Casimir bounds for a Heisenberg magnet in a field on a graph of five sites and five bonds

Site i has spin sᵢ and spin vector Sᵢ (ħ = 1). Enclose the lowest eigenvalue E₀ of
  (a) H = S₁·S₂ + S₁·S₃ + S₂·S₄ + S₃·S₄ + S₄·S₅ − Σᵢ Sᵢᶻ, with spin 1 on sites 1, 2 and 3; 1/2 on sites 4 and 5
  (b) H = S₁·S₂ + S₁·S₃ + S₂·S₄ + S₃·S₄ + S₄·S₅ − Σᵢ Sᵢᶻ, with all spins 1/2

Bounds are rounded outwards (lower ones down, upper ones up). Percentages come from the rounded numbers as printed.

(a) Giving each term its own lowest eigenvalue, E₀ ≥ −43/4. Larger blocks can do better, and the addition of angular momenta solves some of them.

If the spins of two groups of sites add up to p ≥ q, the scalar product of their spin vectors is at least −q(p + 1). Two groups of sites whose spins add up to p and q have, at total spin S, a scalar product of at least [S(S+1) − p(p+1) − q(q+1)]/2. When a block's field μ equals one of its allowed values of S, S(S+1)/2 − μS is least there. Allowing single bonds to take shares of the field, write H as the sum of the left sides in
  −S₅ᶻ ≥ −1/2
  S₁·S₂ − (S₁ + S₂)ᶻ ≥ (2 − 2·2)/2 − 1 = −2
  S₁·S₃ ≥ −1·2 = −2
  S₂·S₄ ≥ −(1/2)·2 = −1
  (1/3)S₃·S₄ ≥ −(1/3)·(1/2)·2 = −1/3
  (2/3)[S₃·S₄ − (3/2)(S₃ + S₄)ᶻ] ≥ (2/3)[(15/4 − 2 − 3/4)/2 − 9/4] = −7/6
  S₄·S₅ ≥ −(1/2)·(3/2) = −3/4
The shared terms add up: 1/3 + 2/3 = 1 for S₃·S₄; −(2/3)·(3/2) = −1 for S₃ᶻ, S₄ᶻ. So E₀ ≥ −31/4 = −7.75.

Allowing stars (a site with some of its neighbours), write H as the sum of the left sides in
  S₄·S₅ − (S₄ + S₅)ᶻ ≥ (2 − 2·(3/4))/2 − 1 = −3/4
  (1/2)S₁·(S₂ + S₃) ≥ −(1/2)·1·3 = −3/2
  (1/2)[S₁·(S₂ + S₃) − 2(S₁ + S₂ + S₃)ᶻ] ≥ (1/2)[(6 − 2 − 6)/2 − 4] = −5/2
  S₄·(S₂ + S₃) ≥ −(1/2)·3 = −3/2
Here 1/2 + 1/2 = 1 for S₁·S₂, S₁·S₃; −(1/2)·2 = −1 for S₁ᶻ, S₂ᶻ, S₃ᶻ. So E₀ ≥ −25/4 = −6.25.

Allowing bipartite blocks (two groups with every bond between them), write H as the sum of the left sides in
  (3/5)(−S₅ᶻ) ≥ −3/10
  (2/5)[S₄·S₅ − (S₄ + S₅)ᶻ] ≥ (2/5)[(2 − 2·(3/4))/2 − 1] = −3/10
  (2/5)S₁·(S₂ + S₃) ≥ −(2/5)·1·3 = −6/5
  (1/5)[S₁·(S₂ + S₃) − 2(S₁ + S₂ + S₃)ᶻ] ≥ (1/5)[(6 − 2 − 6)/2 − 4] = −1
  (3/5)S₄·(S₂ + S₃ + S₅) ≥ −(3/5)·(1/2)·(7/2) = −21/20
  (2/5)[(S₁ + S₄)·(S₂ + S₃) − (3/2)(S₁ + S₂ + S₃ + S₄)ᶻ] ≥ (2/5)[(15/4 − 15/4 − 6)/2 − 9/4] = −21/10
Here −3/5 − 2/5 = −1 for S₅ᶻ; 2/5 + 3/5 = 1 for S₄·S₅; −2/5 − (2/5)·(3/2) = −1 for S₄ᶻ; 2/5 + 1/5 + 2/5 = 1 for S₁·S₂, S₁·S₃; −(1/5)·2 − (2/5)·(3/2) = −1 for S₁ᶻ, S₂ᶻ, S₃ᶻ; 3/5 + 2/5 = 1 for S₂·S₄, S₃·S₄. So E₀ ≥ −5.95.

For an upper bound, take the state with
  S₂ + S₃ (spin 2) and S₁ + S₄ (spin 3/2) coupled to spin 1/2 up, with scalar product −9/2 and ⟨S₁ᶻ⟩ = −1/3, ⟨S₂ᶻ⟩ = ⟨S₃ᶻ⟩ = 1/2, ⟨S₄ᶻ⟩ = −1/6
  S₅ᶻ = 1/2
In a group of sites at its largest spin p, Sᵢ acts as sᵢ/p times the group's spin, and an inner bond gives sᵢsⱼ. The moments follow from a rule: if spins p and q are coupled to total spin S with Sᶻ = S, the first has the mean z component [S(S+1) + p(p+1) − q(q+1)]/(2S + 2). A bond between separate factors of the state gives ⟨Sᵢᶻ⟩⟨Sⱼᶻ⟩. This gives ⟨H⟩ = −3/2 − 3/2 − 3/4 − 3/4 + (−1/6)·(1/2) − 1 = −67/12 ≤ −5.5833.

Hence −5.95 ≤ E₀ ≤ −5.5833, a gap of 6.6% of the trial energy's depth below the spectrum's mean (at 0). Numerically (uncertified) E₀ ≈ −5.7048, so the lower bound has 67% of the slack.

(b) Term by term, E₀ ≥ −25/4.

Allowing single bonds to take shares of the field, write H as the sum of the left sides in
  −S₅ᶻ ≥ −1/2
  S₁·S₂ − (S₁ + S₂)ᶻ ≥ −3/4
  S₁·S₃ ≥ −3/4
  S₂·S₄ ≥ −3/4
  S₃·S₄ − (S₃ + S₄)ᶻ ≥ −3/4
  S₄·S₅ ≥ −3/4
So E₀ ≥ −17/4 = −4.25.

Allowing stars, write H as the sum of the left sides in
  (1/2)[S₁·S₂ − (S₁ + S₂)ᶻ] ≥ (1/2)[(2 − 2·(3/4))/2 − 1] = −3/8
  (1/2)[S₁·S₃ − (S₁ + S₃)ᶻ] ≥ −3/8
  (1/6)S₁·(S₂ + S₃) ≥ −(1/6)·(1/2)·2 = −1/6
  (1/3)S₂·(S₁ + S₄) ≥ −1/3
  (1/3)S₃·(S₁ + S₄) ≥ −1/3
  (1/3)[S₄·(S₂ + S₅) − (3/2)(S₂ + S₄ + S₅)ᶻ] ≥ (1/3)[(15/4 − 3/4 − 2)/2 − 9/4] = −7/12
  (1/3)[S₄·(S₃ + S₅) − (3/2)(S₃ + S₄ + S₅)ᶻ] ≥ −7/12
  (1/3)S₄·(S₂ + S₃ + S₅) ≥ −(1/3)·(1/2)·(5/2) = −5/12
Here 1/2 + 1/6 + 1/3 = 1 for S₁·S₂, S₁·S₃; −1/2 − 1/2 = −1 for S₁ᶻ; −1/2 − (1/3)·(3/2) = −1 for S₂ᶻ, S₃ᶻ; 1/3 + 1/3 + 1/3 = 1 for S₂·S₄, S₃·S₄, S₄·S₅; −(1/3)·(3/2) − (1/3)·(3/2) = −1 for S₄ᶻ, S₅ᶻ. So E₀ ≥ −19/6 ≥ −3.1667.

Allowing bipartite blocks, write H as the sum of the left sides in
  (1/2)(−S₅ᶻ) ≥ −1/4
  (1/2)[S₄·S₅ − (S₄ + S₅)ᶻ] ≥ −3/8
  (1/6)S₁·(S₂ + S₃) ≥ −1/6
  (1/3)[S₁·(S₂ + S₃) − (3/2)(S₁ + S₂ + S₃)ᶻ] ≥ −7/12
  (1/2)S₄·(S₂ + S₃ + S₅) ≥ −(1/2)·(1/2)·(5/2) = −5/8
  (1/2)[(S₁ + S₄)·(S₂ + S₃) − (S₁ + S₂ + S₃ + S₄)ᶻ] ≥ (1/2)[(2 − 2·2)/2 − 1] = −1
Here −1/2 − 1/2 = −1 for S₅ᶻ, S₄ᶻ; 1/2 + 1/2 = 1 for S₄·S₅, S₂·S₄, S₃·S₄; 1/6 + 1/3 + 1/2 = 1 for S₁·S₂, S₁·S₃; −(1/3)·(3/2) − 1/2 = −1 for S₁ᶻ, S₂ᶻ, S₃ᶻ. So E₀ ≥ −3.

For an upper bound, take the state with
  S₂ + S₃ + S₅ (spin 3/2) and S₁ + S₄ (spin 1) coupled to spin 1/2 up, with scalar product −5/2 and ⟨S₁ᶻ⟩ = ⟨S₄ᶻ⟩ = −1/6, ⟨S₂ᶻ⟩ = ⟨S₃ᶻ⟩ = ⟨S₅ᶻ⟩ = 5/18
This gives ⟨H⟩ = −5/12 − 5/12 − 5/12 − 5/12 − 5/12 − 1/2 = −31/12 ≤ −2.5833.

Hence −3 ≤ E₀ ≤ −2.5833, a gap of 16% of the trial energy's depth below the spectrum's mean (at 0). Numerically E₀ ≈ −2.7016, so the lower bound has 72% of the slack.